Lower bounds from smaller clusters, for charges (+3, +3, −4, −2) of masses (10, 5, 2, 1) in a plane

Four point charges move in a continuous plane, with H = Σ pᵢ²/2mᵢ + Σᵢ<ⱼ qᵢqⱼ/rᵢⱼ and ħ = 1. Particles 1 to 4 have charges +3, +3, −4, −2 and masses 10, 5, 2, 1. E is the bottom of the spectrum, at zero total momentum. Labels such as 13 name groups of particles. Bound E by splitting H.

Bounds are rounded outwards (lower ones down, upper ones up). Gaps, and percentages of them, come from the printed numbers.

If H is split into pieces, E is at least the sum of their ground energies. An attraction −g/r with kinetic energy νk²/2, where the momentum k is conjugate to the separation, has the ground energy −2g²/ν. An isolated pair has ν = 1/mᵢ + 1/mⱼ:
attracting pairs | g | ν | energy alone
13 | 12 | 0.6 | −480
14 | 6 | 1.1 | −65.45
23 | 12 | 0.7 | −411.4
24 | 6 | 1.2 | −60

Drop the repulsions (12, 34) and divide each particle's kinetic energy equally among its attractions. Rounded down, the pairs get ν₁₃ = 0.3; ν₁₄ = 0.55; ν₂₃ = 0.35; ν₂₄ = 0.6, so E ≥ −2[144/0.3 + 36/0.55 + 144/0.35 + 36/0.6] ≥ −2033.8. Better, particle 1 gives all to 13; 2 gives all to 23; 3 gives 0.6 to 13 and 0.4 to 23; 4 gives 0.5 to 14 and 0.5 to 24. Then ν₁₃ = ν₂₃ = 0.4; ν₁₄ = ν₂₄ = 0.5, and E ≥ −2[2 × 144/0.4 + 2 × 36/0.5] = −1728.0.

At zero total momentum p₁ can be eliminated, and any combination Σcₙpₙ with cⱼ − cᵢ = 1 (and c₁ = 0) is conjugate to the separation of i and j. A semidefinite program picks
k₁₃ = 0.465p₂ + p₃ + 0.263p₄, ν₁₃ = 0.495
k₁₄ = 0.084p₂ + 0.047p₃ + p₄, ν₁₄ = 0.586
k₂₃ = −0.57p₂ + 0.43p₃ − 0.168p₄, ν₂₃ = 0.552
k₂₄ = −0.12p₂ − 0.035p₃ + 0.88p₄, ν₂₄ = 0.598
To three decimals, Σνk² is 0.299p₂² + 0.599p₃² + 1.099p₄² + 0.199p₂·p₃ + 0.199p₂·p₄ + 0.199p₃·p₄, and twice the kinetic energy is 0.3p₂² + 0.6p₃² + 1.1p₄² + 0.2p₂·p₃ + 0.2p₂·p₄ + 0.2p₃·p₄. Unrounded, the latter minus the former is positive semidefinite. So E ≥ −2[144/0.495 + 36/0.586 + 144/0.552 + 36/0.598] ≥ −1346.9.

A triple can also keep part of a repulsion. Each takes a positive part of the kinetic form, which fixes its three ν (rounded here, with their shares of the isolated values; the rest of each is spent in triples that lack that pair). Its energy is at least inf (hφ)/φ for its Hamiltonian h and any φ > 0 (Barta). Here log φ is a polynomial of 255 terms in compactified distances, and Bernstein expansions verify the infimum. With optimized shares:
134: potential −2.4/r₁₃ − 6/r₁₄ + 4.4/r₃₄, with ν₁₃ = 0.1166 (19%), ν₁₄ = 0.6170 (56%), ν₃₄ = 0.4440 (30%). Its pair 14 alone would have −116.7, and the triple is above −118.12.
234: potential −2.04/r₂₃ − 6/r₂₄ + 3.6/r₃₄, with ν₂₃ = 0.1215 (17%), ν₂₄ = 0.7485 (62%), ν₃₄ = 0.4575 (31%). Its pair 24 alone would have −96.19, and the triple is above −97.56.
123: potential −9.6/r₁₃ − 9.96/r₂₃ + 9/r₁₂, with ν₁₃ = 0.4790 (80%), ν₂₃ = 0.5663 (81%), ν₁₂ = 0.1507 (50%). Its pair 13 alone would have −384.8, and the triple is above −463.11.
No attraction goes to 124. So E ≥ −118.12 − 97.56 − 463.11 ≥ −678.8.

From above, 200 correlated Gaussians give E ≤ −638.0, in ball arithmetic. Relative to that energy:
pieces | E ≥ | gap | seconds
pairs, equal shares | −2033.8 | 219% | –
pairs, tuned shares | −1728.0 | 171% | –
pairs, mixed momenta | −1346.9 | 111% | 0.04
triples | −678.8 | 6.4% | 150
Thus −678.8 ≤ E ≤ −638.0, from the row for triples. Triples close 94% of the gap that pairs leave.

The rest is uncertified. The triples' own trial energies add up to −671.1, so up to about 19% of their gap comes from bounding them, and the rest from the splitting. With the repulsions dropped, the best triples would give about −1280. In the Gaussian state the repulsion is 280 (12) and 112 (34), or 55% of the pairs' gap of 708.9. Each triple's mean in that state exceeds its bound. The last column is the loss, relative to |E|, of the best splitting without that triple and its copies.
triple | mean | excess, over all copies | loss without it
134 | −102.93 | 15.19 | 6.6%
234 | −82.66 | 14.90 | 5.7%
123 | −452.47 | 10.64 | 67%

The relaxations' optimal ⟨1/r⟩, beside the Gaussian state's:
pairs | coupling | pairs' optimum | triples' optimum | Gaussians
12 | +9 | dropped | 28 | 31.1
13 | −12 | 97.0 | 67 | 69.9
14 | −6 | 41.0 | 21 | 15.8
23 | −12 | 87.0 | 52 | 53.1
24 | −6 | 40.1 | 22 | 16.2
34 | +8 | dropped | 13 | 14.0